Free energy of the four-level solid-on-solid model on the ruby lattice

The infinite ruby lattice has sites A to F in each cell (x,y). The bonds are A–B, A–C, A–D(−1,0), A–E(0,−1), B–C, B–D, B–F(0,−1), C–E, C–F(−1,0), D–E, D–F, E–F and their translates, where a bare letter means cell 0. Each site has a height h = 0 to 3, with steps gᵢⱼ = |hᵢ − hⱼ|, and eᵢ is 1 at either wall (h = 0 or 3) and 0 between them. The Boltzmann weight has a factor (1/2)^gᵢⱼ for each bond and (2/3)^eᵢ for each site. Z sums these weights on a box of N sites with free boundaries. Bound p = lim (ln Z)/N, which is −βf per site.

Bounds are rounded outwards (lower ones down, upper ones up). Gaps and percentages come from the printed numbers.

Give the states 0, 1, 2, 3 independent probabilities (9/205, 176/205, 19/205, 1/205) on every site. By Gibbs–Bogoliubov, p is at least any state's entropy plus its mean log weight, here 0.5146 + 0.5395 ln(1/2) + (2/41) ln(2/3), so p ≥ 0.1208.

Order the sites by y, then x, then letter, and write the weight as a product of one factor W per site, which depends on that site and on a few earlier ones, its shield. Summing over the last site turns its W into a number R(shield), and so on backwards, so each site multiplies Z by between min R and max R. Moving a positive factor from some sites in one W to their translates in another leaves p unchanged, and can make R more even. Each site is numbered 0, and its shield 1, 2, … is the first k of its list, but always includes those before the semicolon, with which it interacts.
A: D(−1,0), E(0,−1); F(−1,0), F(0,−1), E(1,−1)
B: A, F(0,−1); F(−1,0), E(1,−1), F(1,−1)
C: B, A, F(−1,0); E(1,−1), F(1,−1)
D: B; C, E(1,−1), F(1,−1), E(2,−1)
E: D, C; F(1,−1), E(1,−1), F(−1,0)
F: E, D; F(1,−1), E(1,−1), E(2,−1)
Shield states are listed up to reflecting the heights.

With nothing moved, only the sites that interact with site 0 matter.
A: W = (1/2)^(g₀₁ + g₀₂) · (2/3)^e₀, so R(00) = 2/3 + 1/4 + 1/16 + 1/96 = 95/96, R(01) = R(10) = 1/3 + 1/2 + 1/8 + 1/48 = 47/48, R(02) = R(13) = 1/6 + 2×1/4 + 1/24 = 17/24, R(03) = 2×1/12 + 2×1/8 = 5/12, R(11) = 1/6 + 1 + 1/4 + 1/24 = 35/24, R(12) = 2×1/12 + 2×1/2 = 7/6.
B: W = (1/2)^(g₀₁ + g₀₂) · (2/3)^e₀, so R(00) = 2/3 + 1/4 + 1/16 + 1/96 = 95/96, R(01) = R(10) = 1/3 + 1/2 + 1/8 + 1/48 = 47/48, R(02) = R(13) = 1/6 + 2×1/4 + 1/24 = 17/24, R(03) = 2×1/12 + 2×1/8 = 5/12, R(11) = 1/6 + 1 + 1/4 + 1/24 = 35/24, R(12) = 2×1/12 + 2×1/2 = 7/6.
C: W = (1/2)^(g₀₁ + g₀₂ + g₀₃) · (2/3)^e₀. The 32 sums run from R(003) = 1/12 + 1/16 + 1/32 + 1/96 = 3/16 to R(111) = 1/12 + 1 + 1/8 + 1/96 = 39/32.
D: W = (1/2)^g₀₁ · (2/3)^e₀, so R(0) = 2/3 + 1/2 + 1/4 + 1/12 = 3/2, R(1) = 1/3 + 1 + 1/2 + 1/6 = 2.
E: W = (1/2)^(g₀₁ + g₀₂) · (2/3)^e₀, so R(00) = 2/3 + 1/4 + 1/16 + 1/96 = 95/96, R(01) = R(10) = 1/3 + 1/2 + 1/8 + 1/48 = 47/48, R(02) = R(13) = 1/6 + 2×1/4 + 1/24 = 17/24, R(03) = 2×1/12 + 2×1/8 = 5/12, R(11) = 1/6 + 1 + 1/4 + 1/24 = 35/24, R(12) = 2×1/12 + 2×1/2 = 7/6.
F: W = (1/2)^(g₀₁ + g₀₂) · (2/3)^e₀, so R(00) = 2/3 + 1/4 + 1/16 + 1/96 = 95/96, R(01) = R(10) = 1/3 + 1/2 + 1/8 + 1/48 = 47/48, R(02) = R(13) = 1/6 + 2×1/4 + 1/24 = 17/24, R(03) = 2×1/12 + 2×1/8 = 5/12, R(11) = 1/6 + 1 + 1/4 + 1/24 = 35/24, R(12) = 2×1/12 + 2×1/2 = 7/6.
Hence 5/12 × 5/12 × 3/16 × 3/2 × 5/12 × 5/12 ≤ e^(6p) ≤ 35/24 × 35/24 × 39/32 × 2 × 35/24 × 35/24, and −0.796 ≤ p ≤ 0.401.

At k = 1, move factors from 1 of A to 0 of D; 2 of A to 0 of E; 1 of B to 0 of A; 2 of C to 0 of A; 1 of C to 0 of B; 1 of D to 0 of B; 2 of E to 0 of C; 1 of E to 0 of D and 1 of F to 0 of E.
A: W = (1/2)^(e₀ − e₂ + g₀₁ + g₀₂) · (2/3)^(2e₀ − e₁), so R(00) = 2/3 + 3/4 + 3/16 + 1/96 = 155/96, R(01) = 107/96, R(02) = 1/12 + 2×3/8 + 1/48 = 41/48, R(03) = 11/12, R(10) = 107/72, R(11) = 95/72, R(12) = 19/18, R(13) = 41/36.
B: W = (1/2)^(−e₁ + g₀₁ + g₀₂) · (2/3)^(3e₀), so R(00) = 265/216, R(01) = 8/27 + 1 + 1/4 + 1/54 = 169/108, R(02) = 32/27, R(03) = 35/54, R(10) = 169/216, R(11) = 145/108, R(12) = 29/27, R(13) = 1/54 + 2×1/4 + 2/27 = 16/27.
C: W = (1/2)^(e₀ + g₀₁ + g₀₂ + g₀₃) · (2/3)^(e₀ − e₁ − e₂). The 32 sums run from R(003) = 0.0938 + 0.1406 + 0.0703 + 0.0117 = 0.3164 to R(111) = 0.042 + 1 + 0.125 + 0.005 = 1.172.
D: W = (1/2)^g₀₁ · (2/3)^(3e₀ − e₁), so R(0) = 4/9 + 3/4 + 3/8 + 1/18 = 13/8, R(1) = 4/27 + 1 + 1/2 + 2/27 = 31/18.
E: W = (1/2)^(e₀ − e₂ + g₀₁ + g₀₂) · (2/3)^(e₀ − e₁) · (3/5)^e₀, so R(00) = 3/5 + 3/4 + 3/16 + 3/320 = 99/64, R(01) = 351/320, R(02) = 3/40 + 2×3/8 + 3/160 = 27/32, R(03) = 9/10, R(10) = 117/80, R(11) = 21/16, R(12) = 21/20, R(13) = 9/8.
F: W = (1/2)^(g₀₁ + g₀₂) · (2/3)^e₀ · (5/3)^e₁, so R(00) = 10/9 + 5/12 + 5/48 + 5/288 = 475/288, R(01) = 235/144, R(02) = 85/72, R(03) = 2×5/36 + 2×5/24 = 25/36, R(10) = 47/48, R(11) = 35/24, R(12) = 7/6, R(13) = 17/24.
Hence, rounding outwards, 41/48 × 16/27 × 0.3164 × 13/8 × 27/32 × 25/36 ≤ e^(6p) ≤ 155/96 × 169/108 × 1.172 × 31/18 × 99/64 × 475/288, and −0.314 ≤ p ≤ 0.428.

Next, arbitrary moved factors are optimized for each side separately, the lower one by a local search. The upper bound is then the Markov entropy decomposition, which replaces the entropy per site by that of a site given its shield. Gaps are relative to Δ = p + 0.5493, the gain over uniformly random states, which is 0.742 at the midpoint of the best bounds.
k | shield states | p ≥ | p ≤ | gap/Δ | time
1 | 66 | 0.146 | 0.292 | 20% | 0.3 s
2 | 72 | 0.146 | 0.269 | 17% | 0.3 s
3 | 192 | 0.161 | 0.233 | 9.7% | 0.5 s
4 | 768 | 0.180 | 0.203 | 3.1% | 5 s
5 | 3,072 | 0.186 | 0.199 | 1.8% | 12 s

The Bethe approximation, 0.1673, lies 2.5% of Δ below the best lower bound. At k = 3, the upper bound is 0.401 with nothing moved, 0.319 with one-site factors and 0.233 with pairs, as with all factors.

The local distribution that attains the k = 5 upper bound has, uncertified, ⟨gᵢⱼ⟩ = 0.358 and ⟨eᵢ⟩ = 0.068, against 0.270 and 0.049 in the product state. With the weight (2/3)^(eᵢ) changed to w^(eᵢ), the bounds on p are these.
w | product state ≥ | k = 3 ≥ | k = 3 ≤
1/3 | 0.097 | 0.134 | 0.199
1/2 | 0.108 | 0.146 | 0.214
3/5 | 0.115 | 0.152 | 0.225
2/3 | 0.120 | 0.161 | 0.233
3/4 | 0.127 | 0.167 | 0.245
4/5 | 0.131 | 0.171 | 0.253
7/8 | 0.137 | 0.178 | 0.266